Ground-state bootstrap of a triangle of double wells with a tail

On the whole of ℝ⁴, with ħ = 1, H = p_x² + 0.5p_y² + 0.5p_z² + 0.5p_w² + V and
  V = −(x² + y² + z² + w²) + 0.5(x⁴ + y⁴ + z⁴ + w⁴) + 0.5xz + [(x − y)⁴ + (y − z)⁴ + (z − w)⁴].
Bound the ground energy E₀ on both sides.

Bounds, including derived ones, are rounded outwards (lower ones down, upper ones up). Widths, growth factors and percentages come from the printed numbers.

Expanded, V = 1.5x⁴ − 4x³y + 6x²y² − 4xy³ + 2.5y⁴ − 4y³z + 6y²z² − 4yz³ + 2.5z⁴ − 4z³w + 6z²w² − 4zw³ + 1.5w⁴ − x² + 0.5xz − y² − z² − w². The ground state is invariant under (x, y, z, w) → (−x, −y, −z, −w). The partial derivatives of V are
  V_x = 6x³ − 12x²y + 12xy² − 4y³ − 2x + 0.5z
  V_y = −4x³ + 12x²y − 12xy² + 10y³ − 12y²z + 12yz² − 4z³ − 2y
  V_z = −4y³ + 12y²z − 12yz² + 10z³ − 12z²w + 12zw² − 4w³ + 0.5x − 2z
  V_w = −4z³ + 12z²w − 12zw² + 6w³ − 2w
Stationarity, ⟨[H, O]⟩ = 0, gives
  O = xp_x: ⟨p_x²⟩ = 3⟨x⁴⟩ − 6⟨x³y⟩ + 6⟨x²y²⟩ − 2⟨xy³⟩ − ⟨x²⟩ + 0.25⟨xz⟩
  O = yp_y: ⟨p_y²⟩ = −4⟨x³y⟩ + 12⟨x²y²⟩ − 12⟨xy³⟩ + 10⟨y⁴⟩ − 12⟨y³z⟩ + 12⟨y²z²⟩ − 4⟨yz³⟩ − 2⟨y²⟩
  O = zp_z: ⟨p_z²⟩ = −4⟨y³z⟩ + 12⟨y²z²⟩ − 12⟨yz³⟩ + 10⟨z⁴⟩ − 12⟨z³w⟩ + 12⟨z²w²⟩ − 4⟨zw³⟩ + 0.5⟨xz⟩ − 2⟨z²⟩
  O = wp_w: ⟨p_w²⟩ = −4⟨z³w⟩ + 12⟨z²w²⟩ − 12⟨zw³⟩ + 6⟨w⁴⟩ − 2⟨w²⟩
  O = 0.5xp_y − yp_x: −2⟨x⁴⟩ + 6⟨x²y²⟩ − 7⟨xy³⟩ − 6⟨xy²z⟩ + 6⟨xyz²⟩ − 2⟨xz³⟩ + 4⟨y⁴⟩ + ⟨xy⟩ − 0.5⟨yz⟩ = 0
  O = 0.5xp_z − zp_x: −6⟨x³z⟩ + 12⟨x²yz⟩ − 2⟨xy³⟩ − 6⟨xy²z⟩ − 6⟨xyz²⟩ + 5⟨xz³⟩ − 6⟨xz²w⟩ + 6⟨xzw²⟩ − 2⟨xw³⟩ + 4⟨y³z⟩ + 0.25⟨x²⟩ + ⟨xz⟩ − 0.5⟨z²⟩ = 0
So E₀ = ⟨ε⟩, with ε = 4.5x⁴ − 12x³y + 18x²y² − 12xy³ + 7.5y⁴ − 12y³z + 18y²z² − 12yz³ + 7.5z⁴ − 12z³w + 18z²w² − 12zw³ + 4.5w⁴ − 2x² + xz − 2y² − 2z² − 2w².

Every state has ⟨O†O⟩ ≥ 0, and the ground state also has ⟨O†[H, O]⟩ ≥ 0, as O cannot lower its energy. For O = ∂_x + W, with a polynomial W, these are ⟨P⟩ ≥ 0 and ⟨N⟩ ≥ 0, where
  P = 0.5xV_x + W² − W_x, N = ½V_xx − 2WV_x + W_x² + 0.5W_y² + 0.5W_z² + 0.5W_w², and likewise in the other variables, with their own ⟨p²⟩ from above as the first term of P.

From below:
  O = ∂_x + x − 0.7y: P₁ = 3x⁴ − 6x³y + 6x²y² − 2xy³ − 1.4xy + 0.25xz + 0.49y² − 1
  O = ∂_y − 0.7x + 1.8y − 0.6z − 0.2w: P₂ = −4x³y + 12x²y² − 12xy³ + 10y⁴ − 12y³z + 12y²z² − 4yz³ + 0.49x² − 2.52xy + 0.84xz + 0.28xw + 1.24y² − 2.16yz − 0.72yw + 0.36z² + 0.24zw + 0.04w² − 1.8
  O = ∂_z − 0.6y + 1.8z − 0.8w: P₃ = −4y³z + 12y²z² − 12yz³ + 10z⁴ − 12z³w + 12z²w² − 4zw³ + 0.5xz + 0.36y² − 2.16yz + 0.96yw + 1.24z² − 2.88zw + 0.64w² − 1.8
  O = ∂_w − 0.2y − 0.8z + 1.3w: P₄ = −4z³w + 12z²w² − 12zw³ + 6w⁴ + 0.04y² + 0.32yz − 0.52yw + 0.64z² − 2.08zw − 0.31w² − 1.3
  ε − P₁ − 0.5P₂ − 0.5P₃ − 0.5P₄ = 1.5x⁴ − 4x³y + 6x²y² − 4xy³ + 2.5y⁴ − 4y³z + 6y²z² − 4yz³ + 2.5z⁴ − 4z³w + 6z²w² − 4zw³ + 1.5w⁴ − 2.245x² + 2.66xy + 0.08xz − 0.14xw − 3.31y² + 2yz + 0.14yw − 3.12z² + 2.36zw − 2.185w² + 3.45
This is 1.2 plus a sum of squares, whose exact Gram matrix has size 11.
Hence E₀ ≥ 1.2.

From above:
  O = ∂_x + 2.4x − 0.4y − 0.1z: N₅ = −28.8x⁴ + 62.4x³y + 1.2x³z − 67.2x²y² − 2.4x²yz + 28.8xy³ + 2.4xy²z − 3.2y⁴ − 0.8y³z + 18.6x² − 13.6xy − 2.8xz + 6y² + 0.4yz + 0.1z² + 4.845
  O = ∂_y − 0.4x + 4.2y − 0.2z: N₆ = −3.2x⁴ + 43.2x³y − 1.6x³z − 110.4x²y² + 4.8x²yz + 108.8xy³ − 14.4xy²z + 9.6xyz² − 3.2xz³ − 84y⁴ + 104.8y³z − 105.6y²z² + 38.4yz³ − 1.6z⁴ + 6x² − 13.6xy + 31.8y² − 12.8yz + 6z² + 8
  O = ∂_z − 0.1x − 0.2y + 4z − 0.5w: N₇ = −0.8xy³ + 2.4xy²z − 2.4xyz² + 2xz³ − 2.4xz²w + 2.4xzw² − 0.8xw³ − 1.6y⁴ + 36.8y³z − 4y³w − 100.8y²z² + 12y²zw + 100yz³ − 16.8yz²w + 4.8yzw² − 1.6yw³ − 80z⁴ + 106z³w − 108z²w² + 44zw³ − 4w⁴ + 0.1x² + 0.2xy − 4.4xz + 0.5xw + 6y² − 12.8yz + 31z² − 14zw + 6w² + 7.155
  O = ∂_w − 0.5z + 3w: N₈ = −4z⁴ + 36z³w − 84z²w² + 78zw³ − 36w⁴ + 6z² − 14zw + 21w² + 3.625
  −ε − 0.2N₅ − 0.11N₆ − 0.12N₇ − 0.17N₈ = 1.612x⁴ − 5.232x³y − 0.064x³z + 7.584x²y² − 0.048x²yz − 5.632xy³ + 0.816xy²z − 0.768xyz² + 0.112xz³ + 0.288xz²w − 0.288xzw² + 0.096xw³ + 2.572y⁴ − 3.784y³z + 0.48y³w + 5.712y²z² − 1.44y²zw − 4.224yz³ + 2.016yz²w − 0.576yzw² + 0.192yw³ + 2.956z⁴ − 6.84z³w + 9.24z²w² − 6.54zw³ + 2.1w⁴ − 2.392x² + 4.192xy + 0.088xz − 0.06xw − 3.418y² + 2.864yz − 3.42z² + 4.06zw − 2.29w² − 3.32385
This is −5.6 plus a sum of squares, whose exact Gram matrix has size 11.
Hence E₀ ≤ 5.6.

Give weight 1 to x, y, z and w and weight 2 to each momentum. Both conditions, for all O up to a total weight, and stationarity, for products of two such O, form a semidefinite program in the moments. Its least and greatest ⟨H⟩ bound E₀, and its duals are checked exactly. The width between the bounds is relative to the zero-point energy, E₀ − min V ≈ 4.42.

constraints | free moments | lower | upper | width | seconds
⟨V⟩ with position moments only | 45 | −1.5617 | none | — | 0.04
weight 2, without ⟨O†[H, O]⟩ ≥ 0 | 39 | 1.37 | none | — | 0.06
weight 2 (19 operators) | 39 | 1.37 | 4.63 | 0.74 | 0.09
weight 3 (55 operators) | 143 | 2.832 | 3.14 | 0.070 | 3

Trial states give E₀ ≤ 3.59 (Hartree product) and E₀ ≤ 2.860 (20 oscillator states a variable). The bootstrap's upper bound passes the first at weight 3.

With constraints left out at weight 3, each bound's distance from the opposite end of the best interval, [2.832, 2.860], grows by the factor in brackets:

restriction | lower | upper
momenta appear in no product | 2.806 (×1.9) | 4.37 (×5.0)
⟨O†O⟩ only to weight 2 | 1.37 (×53) | 4.61 (×5.8)

The same constraints bound other means. The further columns are uncertified.

mean of | certified at weight 3 | a loose optimum at weight 2, without ⟨O†[H, O]⟩ ≥ 0 | Hartree product state
x² | [0.43, 0.57] | 0.75 | 0.51
y² | [0.31, 0.48] | 0.56 | 0.43
z² | [0.31, 0.50] | 0.58 | 0.45
w² | [0.38, 0.58] | 0.75 | 0.53
xy | [0.17, 0.32] | 0.39 | 0.24
zw | [0.17, 0.37] | 0.45 | 0.30
yw | [0.09, 0.30] | 0.32 | 0.29
x⁴ | [0.55, 0.78] | 0.74 | 0.64
p_x² | [0.732, 0.821] | 0.52 | 0.87

O = 0.42x + 0.87y + 0.94z + w − 0.04x³ has zero mean, ⟨O[H, O]⟩ ≤ 1.4612 and ⟨O²⟩ ≥ 1.9886, so E₁ − E₀ ≤ 0.735 (diagonalization gives 0.543). The variance of x is at least 0.43, so the dipole sum rule makes its polarizability at least 2 × 0.43² ≥ 0.369. A Gaussian with variances 0.28, 0.16, 0.17 and 0.21, centred at (0.46, 0.52, 0.54, 0.55), gives E₀ ≤ 3.644, above the best upper bound by 18% of the zero-point energy.